Shifting the density of four strictly correlated dipoles on 9 sites of a square lattice

A finite lattice model has four dipoles, at most one per site. The sites are A (0,0), B (1,0), C (0,1), D (1,1), E (6,0), F (5,1), G (6,1), H (7,1), J (6,2):

  A B         E
  C D       F G H
              J

The dipolar pair energy 400/r³ is rounded to w = 400, 141, 50, 6, 6, 3, 3, 3, 2, 2, 2, 1, 1 at squared distances r² = 1, 2, 4, 16, 17, 25, 26, 29, 36, 37, 40, 49, 50. For 0 ≤ x ≤ 0.75 the mean occupations are ρ = A 0.75 − x, B 0.45, C 0.2, D 0.45, E 0.65, F 0.45, G x, H 0.5, J 0.55. A plan is a mixture of configurations (lists of occupied sites) with these means, and V(x) is the least mean repulsion of any plan.

The pair energies are
    B   C   D E   F   G   H   J
A 400 400 141 2   3   2   1   2
B     141 400 3   6   3   2   3
C         400 2   3   2   1   2
D             3   6   3   2   3
E               141 400 141  50
F                   400  50 141
G                       400 400
H                           141

Lower bounds. For a potential u on the sites, let c be the least of repulsion minus summed u over the 126 configurations. Averaging over a plan gives V(x) ≥ c + Σ u_i ρ_i(x), a line of slope u_G − u_A. Each u below is optimal at the stated x, and a configuration that attains c is in brackets.
1. At x = 0, u = (259, 264, 0, 5, 140, 143, 489, 139, 140) has c = 460 − 803 = −343 (ABEJ) and Σuρ = 617.15 + 230x, so V ≥ 274.15 + 230x.
2. At x = 0.75, u = (0, 5, 0, 5, 309, 312, 827, 308, 309) has c = 549 − 1140 = −591 (ADGH) and Σuρ = 669.7 + 827x, so V ≥ 78.7 + 827x.
3. Lines 1 and 2 cross at x ≈ 0.33, where u = (0, 5, 0, 5, 140, 143, 489, 139, 140) has c = 201 − 285 = −84 (ADEJ) and Σuρ = 306.35 + 489x, so V ≥ 222.35 + 489x.
4. Lines 2 and 3 cross at x ≈ 0.43, where u = (0, 5, 0, 5, 309, 311, 826, 307, 308) has c = 551 − 1140 = −589 (ADEG) and Σuρ = 668.2 + 826x, so V ≥ 79.2 + 826x.
5. Lines 3 and 4 cross at x ≈ 0.42, where u = (0, 5, 0, 5, 141, 143, 490, 139, 140) has c = 551 − 636 = −85 (ADEG) and Σuρ = 307 + 490x, so V ≥ 222 + 490x.

Upper bounds. At both ends, and wherever the highest line changes, a plan attains it:
x = 0: 0.45 ADEJ + 0.2 BCFH + 0.15 ABFH + 0.1 AEFH + 0.05 ABEJ + 0.05 BEHJ costs 0.45·201 + 0.2·203 + 0.15·462 + 0.1·338 + 0.05·460 + 0.05·340 = 274.15.
Lines 1 and 3, x = 51.8/259 = 0.2: 0.3 ADEJ + 0.15 ADGH + 0.15 BCFH + 0.1 AEFJ + 0.1 BEFH + 0.1 BEFJ + 0.05 BCGH + 0.05 BEHJ costs 0.3·201 + 0.15·549 + 0.15·203 + 0.1·339 + 0.1·343 + 0.1·344 + 0.05·549 + 0.05·340 = 320.15.
Lines 3 and 5, x = 0.35: 0.25 BEFJ + 0.2 BCGH + 0.15 ADEJ + 0.15 ADGH + 0.1 AEFJ + 0.1 DEFH + 0.05 DEHJ costs 0.25·344 + 0.2·549 + 0.15·201 + 0.15·549 + 0.1·339 + 0.1·343 + 0.05·340 = 393.5.
Lines 5 and 4, x = 142.8/336 = 0.425: 0.325 BEFJ + 0.225 ADGH + 0.125 BCGH + 0.125 DEHJ + 0.075 ADEG + 0.075 CEFJ + 0.025 AEFJ + 0.025 DEFH costs 0.325·344 + 0.225·549 + 0.125·549 + 0.125·340 + 0.075·551 + 0.075·339 + 0.025·339 + 0.025·343 = 430.25.
Lines 4 and 2, x = 0.5: 0.25 BEFJ + 0.2 BCGH + 0.15 ADGH + 0.15 DEGJ + 0.1 AEFJ + 0.1 DEFH + 0.05 DEHJ costs 0.25·344 + 0.2·549 + 0.15·549 + 0.15·859 + 0.1·339 + 0.1·343 + 0.05·340 = 492.2.
x = 0.75: 0.45 DEGJ + 0.15 BEFH + 0.1 BCGH + 0.1 BFGH + 0.1 CFGH + 0.05 BEFJ + 0.05 BFHJ costs 0.45·859 + 0.15·343 + 0.1·549 + 0.1·861 + 0.1·856 + 0.05·344 + 0.05·343 = 698.95.
Mixing neighbouring plans attains it in between, so V is exact throughout. Its greatest sag below its end-to-end chord is 84.62, and relative to that the largest gap was 39% with 2 lines, 0.089% with 3 and 0.088% with 4.

At a kink two potentials are optimal, so their difference stops a combination of counts n from fluctuating:
x | slope | in every optimal plan
0.2 | 230 → 489 | n(AB) = 1
0.35 | 489 → 490 | n(EG) = 1
0.425 | 490 → 826 | 2n(G) + n(EFHJ) = 3
0.5 | 826 → 827 | n(FGHJ) = 2
For any bias b between 490 and 826, V(x) − bx is least at x = 0.425.